Laser alignment of nitryl chloride at 10 GW/cm²

Treat nitryl chloride (SMILES O=[N+]([O-])Cl) as a rigid rotor with polarizabilities 7.78, 5.59 and 3.61 Å³ along its principal axes of inertia a, b and c (B3LYP/def2-TZVPPD), in a linearly polarized, nonresonant laser. With no angular momentum about the polarization, a state is a function of the polarization's direction n = (x, y, z) in that frame. In GHz, with L = −i n×∇ on the unit sphere, rounded rotational constants, a coupling of 0.3163 per Å³·GW/cm² and an isotropic shift dropped,

H = 13.4 L_x² + 5.03 L_y² + 3.66 L_z² − 13.2x² − 6.3y².

Ignoring nuclear spin, bound the ground level E, the distance δ to the lowest level that is odd under n → −n, and the alignment ⟨x²⟩. All claims are about this model, not about experiment.

Bounds, including derived ones, are rounded outwards (lower ones down, upper ones up). Percentages come from the printed numbers.

Write X = x², Y = y² and Z = z², so that X + Y + Z = 1. Since ‖(iL_x − w·yz)ψ‖² ≥ 0, L_x² ≥ w(Z − Y) − w²YZ for any real w, and cyclically for the other axes. The choices w = (−0.1447, 0.836, −0.703) give

13.4 L_x² ≥ −1.93898(Z − Y) − 0.280570406YZ,
5.03 L_y² ≥ 4.20508(X − Z) − 3.51544688ZX,
3.66 L_z² ≥ −2.57298(Y − X) − 1.80880494XY,

so H ≥ U ≈ −6.4219X − 6.934Y − 6.1441Z − 0.2806YZ − 3.5154ZX − 1.8088XY. A quadratic on a triangle is lowest at a corner, or at a stationary point of an edge or of the inside. The corners give −6.4219, −6.9340 and −6.1441, and the stationary points −7.1674 at (0.54, 0, 0.46) and −7.1664 at (0.358, 0.642, 0). Hence E ≥ −7.168, where the potential alone gives −13.2.

The table shows what each square is worth, with the other w's optimized again. If the w's add to zero, U is the local energy of the exponential of a quadratic form, as in Barta's method. Slack is the distance to the best upper bound below, −6.88983002, relative to the zero-point energy 6.31.

choice | bound | slack
all three free | −7.168 | 4.4%
sum zero: (−0.1422, 0.84, −0.6978) | −7.170 | 4.4%
without 13.4 L_x² | −7.468 | 9.2%
without 5.03 L_y² | −8.23 | 21%
without 3.66 L_z² | −7.867 | 15%

Here the third free parameter gains almost nothing over Barta's form.

From above, a constant has energy −19.5/3, so E ≤ −6.500, too high by 6.2% of the zero-point energy. To converge, keep the spherical harmonics of one parity up to degree J (Ritz's upper bound), and among the rest replace the potential by −13.2. That lowers H and leaves only degree J + 2 coupled, while higher degrees lie above 3.66(J + 4)(J + 5) − 13.2.

J (even, odd) | E | odd level | δ | time
0, 1 | [−6.99, −6.50] | [−0.68, −0.48] | [5.82, 6.51] | 7 ms
2, 3 | [−6.8900, −6.8886] | [−0.65162, −0.65140] | [6.2369, 6.2386] | 9 ms
4, 5 | [−6.88983057, −6.88983002] | [−0.651602251, −0.651602202] | [6.23822, 6.23823] | 10 ms

This passes the three squares at J = 0. Without the laser δ would be 8.69, so it is now 0.72 of that. E is concave in the coefficient 13.2 of −x², with slope −⟨x²⟩. It is at least −6.84921 at 13.1 and −6.930532 at 13.3, and at most −6.88983 midway. So (−6.84921 + 6.88983)/0.1 ≤ ⟨x²⟩ ≤ (−6.88983 + 6.930532)/0.1, and the a axis of nitryl chloride has 0.40620 ≤ ⟨x²⟩ ≤ 0.40702. The last Ritz state has means (0.407, 0.306, 0.288) for (X, Y, Z), uncertified.

Gaps and ratios use the printed bounds unless stated. Intermediate decimals and uncertified values are each rounded from full precision.